Enclosing the natural occupation numbers of H₂CGeH₂

H₂CGeH₂ has the twofold axis z pointing from C to Ge, and its two ends twisted by τ from the planar (yz) form. It has C–H = 1.09 Å, C–Ge = 1.78 Å, Ge–H′ = 1.53 Å, ∠HCGe = 122°, ∠H′GeC = 122° and τ = 0°. Ĥ is the Coulomb Hamiltonian of 8 electrons (34 more are frozen) in 9 orbitals: 4b₂² 11a₁² 5b₂² 4b₁² of Hartree–Fock (RHF) in cc-pVDZ, and the lowest 5 of the 6 virtual combinations closest to the STO-3G space. Its rounded integrals define a finite-basis problem, not the continuum one. Energies are in mEh, with totals counted from E(RHF) = −2115.456 Eh. The Fock levels are 4b₂ −573 (47% on C), 11a₁ −483 (40% on C), 5b₂ −479 (57% on H′), 4b₁ −302 (57% on C), 5b₁ 194 (57% on Ge), 12a₁ 305 (46% on H′), 6b₂ 445 (51% on Ge), 13a₁ 531 (51% on Ge) and 14a₁ 670 (46% on C). Percentages are uncertified weights of orbitals on sets of like atoms and, below, of vectors in excitations i → a of the RHF determinant (only the largest are listed).

ψ is the lowest of 1408 ¹A₁ states (in C₂v), and n₁ ≥ … ≥ n₉ are the eigenvalues of its spin-summed one-electron density matrix. Given sharp floors L under its energy and β under the next level, bound them from the energies E and occupations of trial states φ: Ritz vectors in the Hartree–Fock determinant's Krylov spaces. Bounds are rounded outwards. Widths are taken from the printed bounds; other table entries, intermediate steps and diagnostics use unrounded values.

As an exception, sums of occupations come from their rounded bounds. The margin (±) from Weyl's inequality is rounded up.

The second ¹A₁ level (88% 4b₁ → 5b₁), rounded down, is β = 267. A verified Cholesky factorization of Ĥ − β plus a rank-one term proves that only ψ lies below it (this step needs the whole matrix, and is not timed below). A converged Temple bound gives L ≈ −59.234. By Eckart, the angle between φ and ψ has sin²θ ≤ (E − L)/(β − L). Half of any orbital's occupation is a probability, sin²α, and no measurement separates two states by more than their angle, so α moves by at most θ. By min–max this holds for each n_k.

Krylov 4 lies 0.84846 above L, so θ ≤ arcsin √(0.84846/326.234) ≈ 0.05102. Its n₅ = 0.0585 has α = 0.1719, so ψ's lies between 2 sin²(0.1719 − θ) and 2 sin²(0.1719 + θ), in [0.029, 0.098]. Its n₄ = 1.9399 has α = 1.3966, so ψ's lies between 2 sin²(1.3966 − θ) and 2 sin²(1.3966 + θ), in [1.900, 1.970]. Weyl's inequality with the trace distance gives only n₅ = 0.0585 ± 0.102, which does not even prove it positive. The last column divides by the uncertified true n₅ = 0.0727.
φ | dimension | ms to find φ | E − L | θ ≤ | true θ (uncertified) | n₄ of φ | of ψ | n₅ of φ | of ψ | width/n₅
RHF | 1 | <0.1 | 59.2 | 0.441 | 0.25 | 2 | [1.636, 2] | 0 | [0, 0.364] | 5.0
Krylov 2 | 2 | 5 | 8.34 | 0.161 | 0.11 | 1.9733 | [1.851, 2] | 0.0257 | [0, 0.147] | 2.0
Krylov 4 | 4 | 9 | 0.848 | 0.0511 | 0.035 | 1.9399 | [1.900, 1.970] | 0.0585 | [0.029, 0.098] | 0.95
Krylov 6 | 6 | 13 | 0.0936 | 0.0170 | 0.011 | 1.9282 | [1.915, 1.941] | 0.0704 | [0.058, 0.084] | 0.36
Krylov 8 | 8 | 18 | 0.0127 | 0.00624 | 0.0050 | 1.9263 | [1.9214, 1.9309] | 0.0726 | [0.0679, 0.0773] | 0.13
Krylov 12 | 12 | 26 | 0.000489 | 0.00123 | 0.00088 | 1.9262 | [1.9252, 1.9272] | 0.0727 | [0.0718, 0.0737] | 0.026

With Krylov 12's θ ≤ 0.00123:
occupation | φ's natural orbital | in φ | α | in ψ
n₁ | 94% 4b₂ | 1.9946 | 1.5189 | [1.99436, 1.99488]
n₂ | 94% 5b₂ | 1.9797 | 1.4699 | [1.97920, 1.98019]
n₃ | 100% 11a₁ | 1.9763 | 1.4617 | [1.9757, 1.9769]
n₄ | 100% 4b₁ | 1.9262 | 1.3775 | [1.9252, 1.9272]
n₅ | 100% 5b₁ | 0.0727 | 0.1919 | [0.0718, 0.0737]
n₆ | 91% 12a₁ | 0.0238 | 0.1094 | [0.0233, 0.0244]
n₇ | 63% 13a₁ | 0.0117 | 0.0766 | [0.01135, 0.01211]
n₈ | 100% 6b₂ | 0.0094 | 0.0688 | [0.00910, 0.00979]
n₉ | 66% 14a₁ | 0.0055 | 0.0523 | [0.00521, 0.00573]

The weak occupations, from n₅ on, add up to [0.1207, 0.1258], while 8 less the others gives [0.1208, 0.1256]. Between 0.02 and 1.98, a common rule for choosing active orbitals, lie n₃ to n₆, and n₂ remains undecided. Lowering L by 0.1 would widen n₅ to [0.060, 0.087], by 1 to [0.037, 0.120] and by 10 to [0.0006, 0.2551].

Varying C–Ge, with new orbitals, Krylov 12 gives:
C–Ge | E − L | β − L | θ ≤ | n₄ of φ | of ψ | n₅ of φ | of ψ
1.50 Å | 6.88×10⁻⁵ | 403 | 0.000414 | 1.9546 (4b₁) | [1.95433, 1.95483] | 0.0446 (5b₁) | [0.04431, 0.04481]
1.78 Å | 0.000489 | 326 | 0.00123 | 1.9262 (4b₁) | [1.9252, 1.9272] | 0.0727 (5b₁) | [0.0718, 0.0737]
2.10 Å | 0.00192 | 258 | 0.00273 | 1.8784 (4b₁) | [1.8757, 1.8810] | 0.1198 (5b₁) | [0.1172, 0.1224]
2.40 Å | 0.00833 | 213 | 0.00627 | 1.8162 (4b₁) | [1.808, 1.824] | 0.1799 (5b₁) | [0.172, 0.188]
2.80 Å | 0.0600 | 148 | 0.0202 | 1.6925 (4b₁) | [1.662, 1.721] | 0.2966 (5b₁) | [0.268, 0.326]

So n₅ rises at each step from 1.50 Å to 2.80 Å.